The ground-state spin of Cr₆Ni₄ as a supertetrahedron

Sites 1, 2, 3, 4 are Ni²⁺ (s = 1); sites 5…10 are Cr³⁺ (s = 3/2). H = Σ J Sᵢ·Sⱼ over 24 bonds (model values, cm⁻¹):
J = 12 on 5–6, 5–7, 5–8, 5–9, 6–7, 6–8, 6–10, 7–9, 7–10, 8–9, 8–10, 9–10
J = −4 on 1–5, 1–6, 1–7, 2–5, 2–8, 2–9, 3–6, 3–8, 3–10, 4–7, 4–9, 4–10
Without diagonalizing, which total spin from 0 to 13 has the least energy E(S)? M is the total Sᶻ.

Bounds are rounded outwards (lower ones down, upper ones up). Differences and the percentage come from the printed bounds.

Lieb–Mattis fails on the loop 1–5–6–1, with its 1 antiferromagnetic bond. A best collinear state turns 7, 8 down and frustrates 1–7, 2–8, 3–8, 4–7, 5–6, 5–9, 6–10, 9–10, for an energy −396 + 2×132 = −132 and |M| = 7. Others tie with it at |M| = 0.

S(A) sums the spins on the sites A, and a ⊗ b → c gives the sizes of two spins and of their sum. In a coupled state Sᵢ acts as gᵢS(A) (projection theorem), with g = 1 at first. Joining A to B adds the energy K times the product S(A)·S(B), where K = Σ J gᵢgⱼ over the bonds between them:
  Align S(5,10) to 3: g = 1/2.
  Align S(6,9) to 3: g = 1/2.
  Align S(7,8) to 3: g = 1/2.
  S₁ with S₄, 1 ⊗ 1 → 0: product (0 − 2 − 2)/2 = −2, K = 0, energy 0.
  S₂ with S₃, 1 ⊗ 1 → 0: product (0 − 2 − 2)/2 = −2, K = 0, energy 0.
  S(5,10) with S(6,9), 3 ⊗ 3 → 3: product (12 − 12 − 12)/2 = −6, K = 4×12×(1/2)×(1/2) = 12, energy −72; g scales by 1/2 and 1/2.
  S(5,6,9,10) with S(7,8), 3 ⊗ 3 → 0: product (0 − 12 − 12)/2 = −12, K = 8×12×(1/4)×(1/2) = 12, energy −144.
So min E ≤ −72 − 144 = −216, with S = 0. A matrix-product state certifies E(0) ≤ −218.48. Any sector with a lower bound above that is out.

Split H − 60M into solvable pieces, whose minima add up to a lower bound. M′ is a piece's own M:
  −4 S₁·S₅ is least at 1 ⊗ 3/2 → 5/2: 4×(−1.5) = −6; likewise S₁·S₆, S₁·S₇, S₂·S₅, S₂·S₈, S₂·S₉, S₃·S₆, S₃·S₈, S₃·S₁₀, S₄·S₇, S₄·S₉ and S₄·S₁₀
  6 S(5,6,8)² − 30M′ is least at spin 3/2: 6×3.75 − 30×(3/2) = −22.5; likewise S(5,7,9)², S(6,7,10)² and S(8,9,10)²
The pieces' fields total 0 on 1, 2, 3, 4; 2×30 = 60 on 5…10. The field missing on single spins costs at most 4×60×1 = 240. Subtract the squares' s(s+1) terms, 270. The sum is −12×6 − 4×22.5 − 240 − 270 = −672, so at M = S, E(S) ≥ −672 + 60S. That reaches −218.48 at S ≈ 7.56, and excludes S ≥ 8.

A moment bound minimizes ⟨H⟩ requiring only ⟨O†O⟩ ≥ 0 for spin polynomials O of a given degree (at degree 3, scalars and vectors on connected sites), and that S² acts as S(S+1) in the moments used. Optimality adds two facts about a sector's lowest state: ⟨[H, Sᵢ·Sⱼ×Sₖ]⟩ = 0, and ⟨[O, [H, O]]⟩ ≥ 0 for O = Σ c Sᵢ·Sⱼ. Certified bounds on E(S) (costs are for S = 0), with a dash where one wasn't run:
S | multiplets | degree 1 (5 moments, <0.1 s) ≥ | degree 2 (69, <0.1 s) ≥ | + optimality (69, 0.1 s) ≥ | + degree 3 (535, 0.8 s) ≥ | trial ≤
0 | 1818 | −275.34 | −220.53 | −219.97 | −218.72 | −218.48
1 | 5002 | −275.34 | −220.50 | −219.94 | −218.69 | −218.36
2 | 7005 | −275.34 | −220.19 | −219.73 | −218.49 | –
3 | 7533 | −275.34 | −219.60 | −219.19 | −218.12 | –
4 | 6777 | −275.34 | −218.60 | −218.29 | – | –
5 | 5253 | −275.34 | −213.33 | – | – | –
6 | 3543 | −275.34 | −196.88 | – | – | –
7 | 2079 | −270.65 | −168.61 | – | – | –
The spins not listed are already excluded.

Degree 1 removes none; degree 2 removes S = 5, 6 and 7; optimality removes S = 4; degree 3 removes S = 3. E(0) is enclosed to 0.24 cm⁻¹ (0.11% of 218.48). The bounds don't decide among S = 0, 1 and 2. The trial energy for S = 1 is 0.12 cm⁻¹ above that for 0, and E(1) is enclosed to 0.33.

Uncertified, symmetrized ⟨Sᵢ·Sⱼ⟩ at S = 0 in the last relaxation (trial state in brackets), for one bond of each symmetry class: 0.12 (0.10) on 1–5, −1.48 (−1.48) on 5–6.